Frustrating spins 1/2 on a triangulated polyhedron with 10 vertices

All 10 sites have spin s = 1/2. H = Σ J Sᵢ·Sⱼ over 24 bonds:
J = 1 on 1–2, 1–3, 1–4, 2–5, 3–5, 3–9, 4–5, 4–9, 5–6, 5–8, 6–7, 6–9, 7–8, 7–10, 8–9, 9–10
J = x on 2–3, 2–4, 3–4, 3–6, 4–8, 6–8, 6–10, 8–10
As x rises from 0, bound the first point x* at which the ground state's total spin changes.

Bounds are rounded outwards (lower ones down, upper ones up), and the intercepts and slopes of the states' lines are rounded up. Percentages come from the printed bounds.

Write H = A + xB. For x ≤ 0, Lieb–Mattis applies to the sublattices {1,5,7,9} and {2,3,4,6,8,10}, of spins 4×1/2 = 2 and 6×1/2 = 3, so S = 1. Let E be the lowest energy with S = 1, and F that of the other 5 sectors. Certified diagonalization (<0.1 s) gives, at x = 0:
S | multiplets | energy ≥ | slope ⟨B⟩ ≤
0 | 42 | −5.086 | 1.274
1 | 90 | −5.822 | 1.896
2 | 75 | −4.409 | 1.921
3 | 35 | −2.482 | 1.940
4 | 9 | 0.323 | 1.953
The one sector left out has energy ≥ 3.999.

Split B into solvable pieces, with S(…) summing spins:
  0.5 S(2,3,4)² ≥ 0.5×(1/2)×(3/2) = 0.375; likewise S(6,8,10)²
  S₃·S₆ ≥ −(1/2)×(1/2 + 1) = −0.75; likewise S₄·S₈
Subtract the squares' s(s+1) terms, 3×0.75 = 2.25. So B ≥ 2×0.375 − 2×0.75 − 2.25 = −3. By Weyl, F ≥ −5.086 − 3x while E's state at x = 0 gives E ≤ −5.821 + 1.896x, so x* ≥ 0.735/4.896 ≥ 0.150.

E and F are concave, so they lie above their chords and below their states' lines ⟨A⟩ + x⟨B⟩. The spin holds while one of E's lines is under F's chords, and has changed once one of F's lines is under E's chords. A coarse scan first finds the spin changed at x = 1, so start there.
x = 1: E ≥ −4.283 with line −2.58 − 1.702x, and F ≥ −4.826 (S = 0) with line −4.174 − 0.651x.
  −5.821 + 1.896x minus F's chord is −0.735 at 0 and 0.901 at 1, so x* ≥ 1×0.735/1.636 ≥ 0.44.
  −4.174 − 0.651x minus E's chord is 1.648 at 0 and −0.542 at 1, so x* ≤ 1×1.648/2.19 ≤ 0.76.
x = 0.6: E ≥ −4.7 with line −5.796 + 1.829x, and F ≥ −4.587 (S = 0) with line −4.618 + 0.053x.
  [0, 0.6] is safe: at worst, at 0.6, −4.698 < −4.587.
  −5.796 + 1.829x minus F's chord is −0.1116 at 0.6 and 0.859 at 1, so x* ≥ 0.6 + 0.4×0.1116/0.9706 ≥ 0.645.
  −4.174 − 0.651x minus E's chord is 0.1354 at 0.6 and −0.542 at 1, so x* ≤ 0.6 + 0.4×0.1354/0.6774 ≤ 0.680.
x = 0.7: E ≥ −4.519 with line −5.774 + 1.796x, and F ≥ −4.642 (S = 0) with line −4.234 − 0.581x.
  −5.796 + 1.829x minus F's chord is −0.1116 at 0.6 and 0.1263 at 0.7, so x* ≥ 0.6 + 0.1×0.1116/0.2379 ≥ 0.6469.
  −4.234 − 0.581x minus E's chord is 0.1174 at 0.6 and −0.1217 at 0.7, so x* ≤ 0.6 + 0.1×0.1174/0.2391 ≤ 0.6492.
x = 0.648: E ≥ −4.612 with line −5.7879 + 1.8148x, and F ≥ −4.6116 (S = 0) with line −4.241 − 0.5718x.
  [0.6, 0.648] is safe: at worst, at 0.648, −4.6119 < −4.6116.
  −5.7879 + 1.8148x minus F's chord is −0.0003096 at 0.648 and 0.12446 at 0.7, so x* ≥ 0.648 + 0.052×0.0003096/0.1247696 ≥ 0.6481.
  −4.241 − 0.5718x minus E's chord is 0.0004736 at 0.648 and −0.12226 at 0.7, so x* ≤ 0.648 + 0.052×0.0004736/0.1227336 ≤ 0.6483.

So 0.6481 ≤ x* ≤ 0.6483. The width is 0.031% of the lower end, and Weyl's bound reached 23% of that end. To first order in x, S = 0 would cross at (−5.086 + 5.822)/(1.896 − 1.274) ≈ 1.18. Classical spins start to cant near 0.600. Further diagonalization finds a ground state with S = 0 at x = 0.65, 1, 1.5, 2, 3, 5 and 10.